Ground state of 20 particles with the Riesz repulsion 1/r² in a 2D harmonic trap

20 identical classical particles move in 2 dimensions, each with the energy U = ρ²/2 at distance ρ from the centre. Each of the 190 pairs adds v = 1/r², with r the straight-line distance. Enclose the lowest energy E₀ over all configurations.

Bounds, including the cost of any other n, are rounded outwards (lower ones down, upper ones up). Gaps come from the printed bounds.

The tangent in r² at r = 2.52 gives v ≥ 0.31494 − 0.024797r² (rounded outwards). As Σ_pairs r² ≤ 20 Σρ², each particle is left with U − 0.49594ρ² ≥ 0, and E₀ ≥ 59.8. A regular 20-gon at ρ = 2.4 has the distances 0.751, 1.483, 2.179, 2.821, 3.394, 3.883, 4.277, 4.565, 4.741, 4.8. Unrounded, they give v = 1.774, 0.4545, 0.2106, 0.1256, 0.08681, 0.06631, 0.05467, 0.04798, 0.04449, 0.04340, with U = 2.88, so E₀ ≤ 115.4.

The best of 600 numerical descents (one mirror line), with its particles grouped by ρ, and with distances and energies from the unrounded positions:
particles | ρ | azimuths φ (°) | nearest r | ΣU | Σv within
1 | 2×10⁻⁵ | – | 1.291 | 3×10⁻¹⁰ | 0
7 | 1.29 to 1.31 | 26 77 128 180 232 283 334 | 1.12 to 1.14 | 5.9233 | 8.2731
12 | 2.44 to 2.59 | 0 30 60 90 120 150 180 210 240 270 300 330 | 1.28 to 1.31 | 37.8704 | 11.2989
Pairs between rows add 4.1367 (1 with 2), 1.9045 (1 with 3), 18.1805 (2 with 3). The total, verified and rounded up, gives E₀ ≤ 87.588.

Let K(x, x′) = Σ_m K_m(ρ, ρ′) cos m(φ − φ′). If each K_m is a positive semidefinite form in a few functions of ρ, then Σ_ij K, with i = j included, is a sum of squares. Subtracting it and sharing the one-body terms among the pairs gives E₀ ≥ 190 min [v − 2K(x, x′) + W(x) + W(x′)] with W = [U − K(x, x)]/19. With functions adapted to the trial configuration above, a semidefinite program picks K at sampled positions, and the minimum is then bounded rigorously on small cells, and far out by the growth of U. Its dual, the relaxed optimum, is a pair distribution that no configuration need have. The table gives its (uncertified) particle count and mean ρ in zones cut midway between the rows above. Gaps are relative to 20a|v′(a)| = 24.4, with a = 1.28 the median nearest distance.
functions for m = 0, 1, … | relaxed optimum | lower bound | gap | seconds
3 2 1 1 1 | 0.68 at 0.27, 12.78 at 1.45, 6.54 at 2.5 | 74.0 | 56% | 4.3
4 3 2 2 1 1 1 | 1.04 at 0.08, 3.89 at 1.04, 15.07 at 2.18 | 81.97 | 23% | 4.8
6 4 4 3 3 2 2 1 1 1 | 1.13 at 0.24, 7.67 at 1.36, 11.2 at 2.51 | 86.695 | 3.7% | 7.5
7 6 5 5 4 4 4 3 3 2 2 2 1 1 1 | 1.52 at 0.38, 6.92 at 1.37, 11.56 at 2.53 | 87.433 | 0.64% | 14
10 8 8 7 7 6 6 5 5 4 4 4 3 3 2 2 2 2 1 1 1 | 1.06 at 0.08, 6.97 at 1.31, 11.97 at 2.51 | 87.475 | 0.46% | 24

A harmonic costs nothing on a thin ring where its own sum vanishes. On the trial's largest row, the unrounded angles give Σ_ij cos m(φ − φ′) = 1×10⁻⁷, 0.0008, 8×10⁻⁸, 1×10⁻⁷, 0.02, 4×10⁻⁹, 0.05, 4×10⁻⁹, 9×10⁻⁶, 0.02, 1×10⁻⁵, 143.67, 2×10⁻⁵, 0.04 for m = 1 to 14. Most of the best kernel's gap of 0.113 is lost in passing from sampled positions to whole cells.

The number n of particles with ρ < 0.625 is 1 in the trial and 1.03 in the best kernel's relaxed optimum. Adding up the table's zones by their means would give 1.06, but the cut runs through a zone. Once n is fixed, pairs with two, one or no particles there can have separate minima. For n = 1 a new kernel gives 19 × 0.460658 + 171 × 0.46069 ≥ 87.530. One more kernel is made for n = 0 and one for n = 2 to 20 together (87 s in all), and each n takes the best bound from any kernel, the earlier ones included:
n | E, at least
0 | 87.673
1 | 87.530
2 | 87.595
3 | 87.737
4 to 20 | 87.898
Every ground state thus has n = 1, and any other n costs at least 0.007 more. In all, 87.530 ≤ E₀ ≤ 87.588, a gap of 0.24% against the tangent's 114%.